Sums of squares for a spin-½ chain with XXZ, ZXX, XZX and ZIZ terms

Each site n ∈ ℤ has a spin ½, with Pauli matrices Xₙ, Yₙ, Zₙ, and

H = Σₙ [XₙXₙ₊₁Zₙ₊₂ + ZₙXₙ₊₁Xₙ₊₂ − 0.5 (XₙZₙ₊₁Xₙ₊₂ + ZₙZₙ₊₂)].

Bound the ground-state energy per site, e, by writing H as a constant plus squares.

Bounds are rounded outwards (lower ones down, upper ones up), but values after ≈ are rounded to the nearest. Gaps come from the printed numbers.

Term by term, e ≥ −3. Anticommuting terms do better, with a term shared among its translates where that helps: (X₁X₂Z₃ − 0.5Z₁Z₃ − 0.5X₃Z₄X₅)² = 1.5 and ((1/3)Z₁X₂X₃ + (1/3)Z₂X₃X₄ + (1/3)Z₃X₄X₅)² = 1/3, so e ≥ −√1.5 − √(1/3) ≥ −1.803.

A square A†A has a nonnegative mean, and a Pauli string's lies in [−1, 1]. Write ≃ for equality once summed over translates.
A = 10 − 3Z₂Z₄ + 6X₁X₂Z₃ − 4X₁Z₂X₃ + 8X₂X₃Z₄ − 2Z₂X₃X₄ has A†A = 229 − 48Y₂Y₃ − 32Y₂Y₄ − 60Z₂Z₄ + 16X₁X₄ + 120X₁X₂Z₃ − 80X₁Z₂X₃ + 160X₂X₃Z₄ − 40Z₂X₃X₄ + 24X₁X₃Z₄ − 24X₁Y₂Y₃X₄ ≃ 229 − 48Y₁Y₂ − 32Y₁Y₃ − 60Z₁Z₃ + 16X₁X₄ + 280X₁X₂Z₃ − 80X₁Z₂X₃ − 40Z₁X₂X₃ + 24X₁X₃Z₄ − 24X₁Y₂Y₃X₄.
B = 10 − 3Z₃Z₅ − 4X₁Z₂X₃ + 2X₂X₃Z₄ + 2X₂Z₃X₄ + 4Z₂X₃X₄ + 6Z₃X₄X₅ has B†B = 185 + 16Y₂Y₃ + 8Y₃Y₄ + 16Y₂Y₄ − 60Z₃Z₅ − 32X₁X₄ + 24X₂X₅ − 80X₁Z₂X₃ + 40X₂X₃Z₄ + 40X₂Z₃X₄ + 80Z₂X₃X₄ + 120Z₃X₄X₅ − 12X₂X₄Z₅ − 16X₁Y₂Y₃X₄ + 24X₂Y₃Y₄X₅ ≃ 185 + 24Y₁Y₂ + 16Y₁Y₃ − 60Z₁Z₃ − 8X₁X₄ + 40X₁X₂Z₃ − 40X₁Z₂X₃ + 200Z₁X₂X₃ − 12X₁X₃Z₄ + 8X₁Y₂Y₃X₄.
The summand of H is then ≃ (1/360) A†A + (1/180) B†B − 599/360 − (1/18) X₁Z₂X₃ + (1/45) X₁Y₂Y₃X₄, so e ≥ −599/360 − 1/18 − 1/45 = −209/120 ≈ −1.7417.

A better choice:
C = 6 − 2Z₃Z₅ + 2X₁X₂Z₃ − 5X₁Z₂X₃ − Z₁X₂X₃ + 4X₂X₃Z₄ + 3X₂Z₃X₄ + 3Z₃X₄X₅ has C†C = 104 + 10Y₁Y₂ − 20Y₂Y₃ + 24Y₃Y₄ − 4Y₁Y₃ − 24Z₃Z₅ + 12X₁X₄ − 8Z₁Z₄ + 18X₂X₅ + 24X₁X₂Z₃ − 60X₁Z₂X₃ − 12Z₁X₂X₃ + 48X₂X₃Z₄ + 36X₂Z₃X₄ + 36Z₃X₄X₅ − 12X₂X₄Z₅ − 8X₁X₂Z₅ − 30X₁Y₂Y₃X₄ + 24X₂Y₃Y₄X₅ + 12X₁X₂X₄X₅ ≃ 104 + 14Y₁Y₂ − 4Y₁Y₃ − 24Z₁Z₃ + 30X₁X₄ − 8Z₁Z₄ + 72X₁X₂Z₃ − 24X₁Z₂X₃ + 24Z₁X₂X₃ − 12X₁X₃Z₄ − 8X₁X₂Z₅ − 6X₁Y₂Y₃X₄ + 12X₁X₂X₄X₅.
D = 12 − 3Z₁Z₃ − Z₂Z₄ + 6X₁X₂Z₃ + 3X₂X₃Z₄ + 2X₂Z₃X₄ + 4Z₂X₃X₄ + 2X₃X₄Z₅ − 6X₃Z₄X₅ has D†D = 259 + 16Y₂Y₃ + 12Y₃Y₄ − 24Y₄Y₅ − 72Z₁Z₃ + 24Y₂Y₄ − 24Z₂Z₄ + 24X₁X₄ − 36X₂X₅ + 16Z₂Z₅ + 144X₁X₂Z₃ + 72X₂X₃Z₄ + 48X₂Z₃X₄ + 4Y₂Z₃Y₄ + 96Z₂X₃X₄ + 48X₃X₄Z₅ − 144X₃Z₄X₅ − 12Z₁X₂X₄ + 12Z₂X₃X₅ + 48X₁Y₂Y₃X₄ + 6Z₁Z₂Z₃Z₄ − 24X₂Y₃Y₄X₅ ≃ 259 + 4Y₁Y₂ + 24Y₁Y₃ − 96Z₁Z₃ − 12X₁X₄ + 16Z₁Z₄ + 264X₁X₂Z₃ − 96X₁Z₂X₃ + 4Y₁Z₂Y₃ + 96Z₁X₂X₃ + 24X₁Y₂Y₃X₄ + 6Z₁Z₂Z₃Z₄.
E = 12 − Z₂Z₄ − 3Z₃Z₅ − 2X₁X₂Z₃ + 8Z₁X₂X₃ − 2X₂X₃Z₄ − 4X₂Z₃X₄ + 6Z₂X₃X₄ + 6Z₃X₄X₅ has E†E ≃ 314 − 32Y₁Y₂ − 56Y₁Y₃ − 96Z₁Z₃ − 32X₁X₄ − 32Z₁Z₄ − 96X₁X₂Z₃ − 96X₁Z₂X₃ − 8Y₁Z₂Y₃ + 480Z₁X₂X₃ + 24X₁X₃Z₄ + 12X₁X₂Z₅ − 48X₁Y₂Y₃X₄ + 6Z₁Z₂Z₃Z₄ − 24X₁X₂X₄X₅.
The summand of H is then ≃ 0.0025 C†C + 0.00333 D†D + 0.00125 E†E − 1.51497 − 0.00832 Y₁Y₂ + 0.00008 Y₁Y₃ − 0.00032 Z₁Z₃ + 0.00496 X₁X₄ + 0.00672 Z₁Z₄ + 0.06088 X₁X₂Z₃ − 0.00032 X₁Z₂X₃ − 0.00332 Y₁Z₂Y₃ + 0.02032 Z₁X₂X₃ + 0.005 X₁X₂Z₅ − 0.00492 X₁Y₂Y₃X₄ − 0.02748 Z₁Z₂Z₃Z₄, so e ≥ −1.65761, after subtracting the sizes of the leftover strings.

Matrix-product states of bond dimension χ give e ≤ −1.323 (χ = 2), −1.344 (χ = 4), −1.35299 (χ = 8) and −1.353 (χ = 16 to 32). From its unrounded means, the best has ⟨C†C⟩ = 13.6, ⟨D†D⟩ = 29.4 and ⟨E†E⟩ = 53. With their weights these contribute 0.034 + 0.098 + 0.066 = 0.198 to its excess of about 0.305 over −1.65761, and the leftover strings the rest. The best product state found has −1.150, which puts the correlation energy at about 0.203. Gaps to −1.353 below are fractions of that.

A semidefinite program finds the best squares built from all strings, of limited length, in a window of sites, with leftover terms of H bounded by their size:

most factors | most sites spanned | window | strings | e ≥ | gap | time
1 | 1 | 4 | 13 | −3 | 811% | 0.01 s
1 | 1 | 12 | 37 | −3 | 811% | 0.02 s
2 | 2 | 4 | 40 | −1.814 | 227% | 0.02 s
2 | 2 | 10 | 112 | −1.793 | 217% | 0.09 s
2 | 3 | 6 | 100 | −1.583 | 113% | 0.07 s
3 | 3 | 4 | 112 | −1.649 | 146% | 0.06 s
3 | 3 | 6 | 208 | −1.534 | 89% | 0.5 s
2 | 3 | 10 | 184 | −1.549 | 97% | 0.5 s
3 | 3 | 8 | 304 | −1.461 | 53% | 3 s
3 | 4 | 6 | 397 | −1.534 | 89% | 2 s

So −1.461 ≤ e ≤ −1.353. The lower bound comes from the row (3, 3, 8), by a separate certificate that is not printed.

uncertified mean | best row's optimum | trial state
XₙXₙ₊₁Zₙ₊₂ | −0.520 | −0.466
ZₙXₙ₊₁Xₙ₊₂ | −0.520 | −0.466
XₙZₙ₊₁Xₙ₊₂ | 0.663 | 0.649
ZₙZₙ₊₂ | 0.178 | 0.195
YₙYₙ₊₁ | −0.473 | −0.397
YₙYₙ₊₂ | 0.226 | 0.136
XₙXₙ₊₃ | −0.521 | −0.514
ZₙZₙ₊₃ | 0.266 | 0.220
YₙZₙ₊₁Yₙ₊₂ | −0.110 | −0.108